Closed-form bounds for a C₁₉H₁₃ radical with four hexagons in the Hubbard model

The molecule is C₁₉H₁₃, with the SMILES [CH2]c1ccc2ccc3c(C=C)ccc4ccc1c2c43. Its 19 carbons, numbered in that order, have one π orbital each, and the 22 bonds are 1–2–…–11, 12–13–…–19, 2–17, 5–18, 8–19, 9–12 and 14–19. The Hamiltonian is H = −t Σ hᵢⱼ + U Σ nᵢ↑nᵢ↓, where hᵢⱼ = Σσ (c†ᵢσ cⱼσ + h.c.) hops along a bond. Here t = 1 and U = 4, so energies are in units of t.

We bracket E₀, the lowest energy of this finite lattice model with 19 π electrons, from the bond graph and its spectrum. Working figures are rounded, while bounds come from interval arithmetic.

Bounds are rounded outwards (lower ones down, upper ones up), and working figures to the nearest. Gaps and percentages come from the printed bounds, and a percentage after “at least” is rounded down.

The graph is bipartite, with the 10 atoms 1, 3, 5, 7, 9, 11, 13, 15, 17 and 19 on one sublattice and nine on the other, so by Lieb's theorem the ground state has spin 1/2. Its adjacency matrix A has one zero eigenvalue, and the others are ±x, where y = x² solves y⁹ − 22y⁸ + 198y⁷ − 954y⁶ + 2702y⁵ − 4646y⁴ + 4827y³ − 2901y² + 903y − 108 = 0. So x = 2.5642, 2.1302, 1.8278, 1.6356, 1.2916, 1.1158, 1, 0.8153 and 0.5417. Dropping the repulsion gives E₀ ≥ −2Σx ≥ −25.845.

Langer and Mattis's bound splits H − 19 by spin, into two copies of Tσ + Σsᵢ(nᵢσ − ½), where Tσ is one spin's hopping and sᵢ = 2nᵢ,−σ − 1 = ±1 is conserved. With s the diagonal matrix of those signs, each is at least −½tr√(A² + 1 − (As + sA)). Changing sign on one sublattice reverses only the last term, so by concavity it can be dropped:
E₀ ≥ 19 − tr√(A² + 1) ≈ 19 − 2(2.7523 + 2.3532 + 2.0835 + 1.9171 + 1.6335 + 1.4983 + 1.4142 + 1.2902 + 1.1373) − 1 = −14.1592, and the certified bound is E₀ ≥ −14.160.

Counting closed walks avoids the eigenvalues. From tr A² = 44, Jensen's inequality gives E₀ ≥ 19 − 19√(44/19 + 1) ≥ −15.598. The graph has 22 bonds, 33 two-bond paths, 50 three-bond paths, eight three-armed stars and four 6-cycles, so tr A⁴ = 2×22 + 4×33 = 176 and tr A⁶ = 2×22 + 12×33 + 6×50 + 12×8 + 12×4 = 884. The Gauss rule with these moments of y = x² has nodes at the roots of 352y² − 2263y + 1980, 1.0447 and 5.3843, with weights 13.4348 and 5.5652. It can only overestimate √(y + 1), whose fourth derivative is negative, so E₀ ≥ −14.273, which recovers 92% of the 1.438 that Jensen lost.

For upper bounds, let the two spins fill the negative levels of −A with opposite staggered potentials ±Δ. At Δ = 1.5, with ω = √(x² + Δ²), each eigenvalue ±x contributes −x²/ω to the hopping energy and Δ/ω to the total staggered moment.

x | eigenvalues | ω | x²/ω | Δ/ω
2.5642 | 2 | 2.9707 | 2.2133 | 0.5049
2.1302 | 2 | 2.6053 | 1.7417 | 0.5757
1.8278 | 2 | 2.3645 | 1.4129 | 0.6344
1.6356 | 2 | 2.2193 | 1.2054 | 0.6759
1.2916 | 2 | 1.9795 | 0.8428 | 0.7578
1.1158 | 2 | 1.8695 | 0.6660 | 0.8024
1.0000 | 2 | 1.8028 | 0.5547 | 0.8320
0.8153 | 2 | 1.7073 | 0.3893 | 0.8786
0.5417 | 2 | 1.5948 | 0.1840 | 0.9406
0.0000 | 1 | 1.5000 | 0.0000 | 1.0000

The hopping energy is −18.4202, and the moment per atom is m = 0.74761. Each atom's double occupancy is (1 − mᵢ²)/4, and uneven moments only lower the total, so this spin-density wave's repulsion is at most 19(1 − m²) ≈ 8.3805, and E₀ ≤ −10.039. A self-consistent unrestricted determinant reaches −10.102, with |n↑ − n↓| = 0.88 (1), 0.87 (11), 0.77 (3, 4, 6, 10, 12, 13, 15), 0.76 (7, 16), 0.68 (8, 9, 17) and 0.67 (2, 5, 14, 18, 19) on the atoms in brackets.

A product of singlets puts the six-electron ground state on the hexagons {2, 3, 4, 5, 17, 18} and {8, 9, 12, 13, 14, 19} (at most −3.6687 each) and the two-electron one on 6–7, 10–11 and 15–16 (2 − √8 = −0.8284 each), and leaves one electron on atom 1. The other seven bonds average to zero, so E₀ ≤ −9.822.

With the unrestricted determinant, −14.160 ≤ E₀ ≤ −10.102, a gap of 40% of that state's binding energy from separate atoms. A matrix-product state of bond dimension 200 reaches −12.162, so at least 50% of that gap is on the upper side. The ground state is also a trial state at any other U′, with energy E₀ + (U′ − 4)D, where D = Σ⟨nᵢ↑nᵢ↓⟩. Langer and Mattis's bound is −20.140 at U′ = 1.5 and −8.432 at U′ = 9, so (−8.432 + 12.162)/5 ≤ D ≤ (−12.162 + 20.140)/2.5. The mean double occupancy D/19 therefore lies between 0.039 and 0.168.